Magnetization steps of spins 1/2 on an 11-site fragment of the triangular lattice

All 11 sites have spin s = 1/2. H = Σ J Sᵢ·Sⱼ over 17 bonds:
J = 1 on the path 3–4–…–8, 1–3, 1–4, 2–7, 2–8, 4–9, 5–9, 5–10, 6–10, 6–11, 7–11, 9–10, 10–11
Bound the lowest energy E(S) of each total spin. With M the total Sᶻ, which M are provably the ground state's in H − hM?

Bounds on E(S) are rounded outwards (lower ones down, upper ones up), and the largest ε is rounded up. Gaps, steps and percentages come from the printed numbers.

The polarized state has E(11/2) = 17×0.25 = 4.25. A magnon Σ uᵢS⁻ᵢ lowers this by ε if εuᵢ = Σⱼ J sⱼ(uᵢ − uⱼ). Here Σⱼ J sⱼ is 1 on {1,2,3,8}, 2 on {4,5,6,7,10} and 1.5 on {9,11}, which leads to ε(ε − 3/2)²(ε − 2)(ε³ − (11/2)ε² + (17/2)ε − 11/4)(ε⁴ − (13/2)ε³ + (27/2)ε² − (37/4)ε + 9/8) = 0. The largest ε is the top root of ε⁴ − (13/2)ε³ + (27/2)ε² − (37/4)ε + 9/8, just under 2.8863. Magnons are bosons whose hard cores and SᶻSᶻ repulsion (J > 0) only raise the energy, so E(11/2 − k) ≥ 4.25 − 2.8863k, and ε is the saturation field.

For S = 5/2, split H − (39/29)M into solvable pieces, whose minima add up to a lower bound. S(A) sums the spins on the sites A, and a ⊗ b → c gives the sizes of two spins and of their sum. M′ is a piece's own M:
  (9/29) S₁·S₃ − (9/29)M′ is least at 1/2 ⊗ 1/2 → 0: (9/29)×(−3/4) − (9/29)×0 = −27/116; likewise S₂·S₈
  (3/5) S₅·S₆ − (3/5)M′ is least at 1/2 ⊗ 1/2 → 0: (3/5)×(−3/4) − (3/5)×0 = −9/20
  (9/145) S₅·S₉ − (9/145)M′ is least at 1/2 ⊗ 1/2 → 0: (9/145)×(−3/4) − (9/145)×0 = −27/580; likewise S₆·S₁₁
  (9/29) S₄·S(1,3,5,9) is least at 1/2 ⊗ 2 → 3/2: (9/29)×(−3/2) = −27/58; likewise S₇·S(2,6,8,11)
  (2/5) S₁₀·S(9,11) − (3/5)M′ is least at 1/2 ⊗ 1 → 1/2: (2/5)×(−1) − (3/5)×(1/2) = −7/10
  (51/145) S₁₀·S(5,6,9,11) is least at 1/2 ⊗ 2 → 3/2: (51/145)×(−3/2) = −153/290
  (10/29) S(1,3,4)² − (30/29)M′ is least at spin 1/2: (10/29)×(3/4) − (30/29)×(1/2) = −15/58; likewise S(2,7,8)²
  (10/29) S(4,5,9)² − (9/29)M′ is least at spin 1/2: (10/29)×(3/4) − (9/29)×(1/2) = 3/29; likewise S(6,7,11)²
  (1/5) S(5,6,10)² is least at spin 1/2: (1/5)×(3/4) = 3/20
  (18/145) S(5,9,10)² − (54/145)M′ is least at spin 1/2: (18/145)×(3/4) − (54/145)×(1/2) = −27/290; likewise S(6,10,11)²
Bonds in several pieces get their full J: 20/29 + 9/29 = 1 on 1–3, 1–4, 4–5, 4–9; 3/5 + 2/5 = 1 on 5–6; 20/29 + 36/145 + 9/145 = 1 on 5–9; 2/5 + 51/145 + 36/145 = 1 on 5–10, 9–10 (and bonds equivalent by symmetry). The pieces' fields total 30/29 + 9/29 = 39/29 on 1, 2, 3, 4, 7, 8; 3/5 + 54/145 + 9/29 + 9/145 = 39/29 on 5, 6, 9, 11; 3/5 + 2×54/145 = 39/29 on 10. Subtract the squares' s(s+1) terms, 477/116. The sum is −2×27/116 − 9/20 − 2×27/580 − 2×27/58 − 7/10 − 153/290 − 2×15/58 + 2×3/29 + 3/20 − 2×27/290 − 477/116 = −4423/580, so at M = S, E(S) ≥ −4423/580 + (39/29)S.

A moment bound minimizes ⟨H⟩ requiring only ⟨O†O⟩ ≥ 0 for spin polynomials O of a given degree (at degree 3, scalars and vectors on connected sites), and that S² acts as S(S+1) in the moments used. From degree 2 it also uses two facts about a sector's lowest state: ⟨[H, Sᵢ·Sⱼ×Sₖ]⟩ = 0, and ⟨[O, [H, O]]⟩ ≥ 0 for O = Σ c Sᵢ·Sⱼ. At S = 5/2 the sizes are 21 (<0.1 s), 277 (0.2 s) and 637 (0.5 s) moments. Certified bounds on E(S), with the pieces retuned for each S:
S | multiplets | magnons ≥ | pieces ≥ | degree 1 ≥ | degree 2 ≥ | degree 3 ≥ | trial ≤
9/2 | 10 | 1.363 | 1.250 | −3.819 | 1.323 | 1.363 | 1.364
7/2 | 44 | −1.523 | −1.750 | −5.688 | −1.283 | −1.244 | −1.241
5/2 | 110 | −4.409 | −4.264 | −6.428 | −3.239 | −3.219 | −3.215
3/2 | 165 | −7.296 | −4.750 | −6.814 | −4.029 | −3.920 | −3.874
1/2 | 132 | −10.182 | −4.750 | −6.826 | −4.408 | −4.372 | −4.371

Relative to the spectrum's width, about 4.25 + 4.371 = 8.621, the worst gaps to the trial energies are 67% for magnons (at S = 1/2), 12% for pieces (at S = 5/2), 60% for degree 1 (at S = 9/2), 1.8% for degree 2 (at S = 3/2) and 0.53% for degree 3 (at S = 3/2).

M = S is lowest wherever its trial energy − hS is below the lower bound − hS′ of every other spin S′. That proves these steps below saturation:
  M = 1/2 between h = 0 and −3.92 + 4.371 = 0.451
  M = 3/2 between h = −3.874 + 4.372 = 0.498 and −3.219 + 3.874 = 0.655
  M = 5/2 between h = −3.215 + 3.92 = 0.705 and −1.244 + 3.215 = 1.971
  M = 7/2 between h = −1.241 + 3.219 = 1.978 and 1.363 + 1.241 = 2.604
  M = 9/2 between h = 1.364 + 1.244 = 2.608 and 4.25 − 1.364 = 2.886
The widest of these, at 5/11 of the full M, spans 44% of the saturation field.